Rydberg blockade on a 12-site patch of the honeycomb lattice, at detuning Δ = 1

12 atoms sit on a triangular grid of spacing 1 (dots are empty):
 1   .   2   3
   4   5   .
 6   .   7   .
   8   9   .
10   .  11  12
A radius of 1.9 blockades 28 pairs. No such pair may be doubly excited. In units of half the Rabi frequency, H = −Σ σˣᵢ − Δk on the allowed configurations, where k counts excited atoms and Δ = 1. Bound the lowest energy E₀.

Bounds, including those on Hψ/ψ, ⟨k⟩ and the cliques' levels, are rounded outwards (lower ones down, upper ones up). Widths come from the printed bounds.

Keeping the blockade only inside the cliques {1,4,5,6}, {2,3}, {7,8,9,11}, {10}, {12} enlarges the space, which can only lower the energy. Each clique is then a superatom whose drive grows as √size, with lowest level −(1 + √(1 + 4×4))/2 > −2.562, −(1 + √(1 + 4×2))/2 = −2 and −(1 + √(1 + 4×1))/2 > −1.619, so E₀ ≥ −2×2.562 − 2 − 2×1.619 = −10.362.

Off-diagonal elements are ≤ 0, so E₀ ≥ min Hψ/ψ for any ψ > 0 (Barta). The N(k) configurations with k excitations leave at most F(k) atoms free to be excited. Take ψ = 0.89ᵏ. Then Hψ/ψ (last column) is lowest for an excited set that leaves the most free:
k | N | such a set | its free atoms | F | −k/0.89 − k − 0.89F ≥
0 | 1 | {} | {1…12} | 12 | −10.68
1 | 12 | {3} | {1,4,6…12} | 9 | −10.14
2 | 38 | {1,3} | {7…12} | 6 | −9.59
3 | 40 | {1,3,10} | {7,11,12} | 3 | −9.05
4 | 13 | {1,3,7,10} | {12} | 1 | −9.39
5 | 1 | {1,3,7,10,12} | {} | 0 | −10.62
So this ψ gives E₀ ≥ −10.68. From above, ψ = 1ᵏ weights the rows by N×1ᵏ ≈ 1, 12, 38, 40, 13, 1. The unrounded weights give ⟨k⟩ ≥ 2.5238, so E₀ ≤ −(1 + 2/1)⟨k⟩ ≤ −7.57.

Now let ψ be any function of k. Barta gives E₀ ≥ −9.44 if every ratio r(k) = ψ(k+1)/ψ(k) has F(k)r(k) ≤ 9.44 − k − k/r(k−1). Rounding each down:
  r(0) = 9.44/12 → 0.786
  r(1) = (9.44 − 1 − 1/0.786)/9 → 0.796
  r(2) = (9.44 − 2 − 2/0.796)/6 → 0.821
  r(3) = (9.44 − 3 − 3/0.821)/3 → 0.928
  r(4) = (9.44 − 4 − 4/0.928)/1 → 1.129
and finally 9.44 − 5 − 5/1.129 ≈ 0.011 ≥ 0. This is a tridiagonal eigenproblem with squared off-diagonals (k+1)F(k) = 12, 18, 18, 12, 5. Rayleigh's upper bound replaces F(k) by its mean (k+1)N(k+1)/N(k), giving 12, 2²×38/12 ≈ 12.7, 3²×40/38 ≈ 9.47, 4²×13/40 ≈ 5.20, 5²×1/13 ≈ 1.92.

Or each excited atom brings its own factor:
atoms | neighbours | factor | true occupation ≈
3, 12 | 3: {2,5} | 1.25 | 0.63
1, 10 | 1: {4,5,6} | 1.19 | 0.61
2, 11 | 2: {3,4,5,7} | 0.57 | 0.04
4, 8 | 4: {1,2,5,6,7,8} | 0.56 | 0.03
6 | 6: {1,4,5,8,9,10} | 0.37 | 0.02
7 | 7: {2,4,5,8,9,11} | 1.11 | 0.49
5, 9 | 5: {1,2,3,4,6,7,9} | 0.28 | 0.005
Of the 105 configurations, none is worse than the first of these three:
  {2,6,11} excited, none free: −3 − 2/0.57 − 1/0.37 ≥ −9.212
  {3,6,7,12} excited, none free: −4 − 2/1.25 − 1/0.37 − 1/1.11 ≥ −9.204
  {1,2,10,11} excited, none free: −4 − 2/1.19 − 2/0.57 ≥ −9.190
So E₀ ≥ −9.212, against −10.68 with one factor.

Barta's and Rayleigh's bounds, each optimized separately, with parameters counted after symmetry and widths relative to the 3.3611 that driving provably gains below −5:
  ψ(k), from the two tridiagonal eigenvalues (5 parameters): [−9.4378, −7.6898], 52%
  a factor per excited atom (7 parameters): [−9.1809, −8.3384], 25%
  × a function of k (11 parameters): [−8.6478, −8.3485], 8.9%
  × a factor per free atom (16 parameters): [−8.4514, −8.3593], 2.7%
  × pair factors at distance 2 in the blockade graph (29 parameters): [−8.4074, −8.3599], 1.4%
  eigenvector (all 105 configurations): [−8.3612, −8.3611]

Elsewhere ψ(k) gives [−2.59, −2.36] at Δ = −4, [−6.98, −5.63] at Δ = 0, [−12.74, −11.15] at Δ = 2 and [−100.26, −100.09] at Δ = 20. For large Δ the ends approach −5Δ − 5/Δ and −5Δ − 1.92/Δ.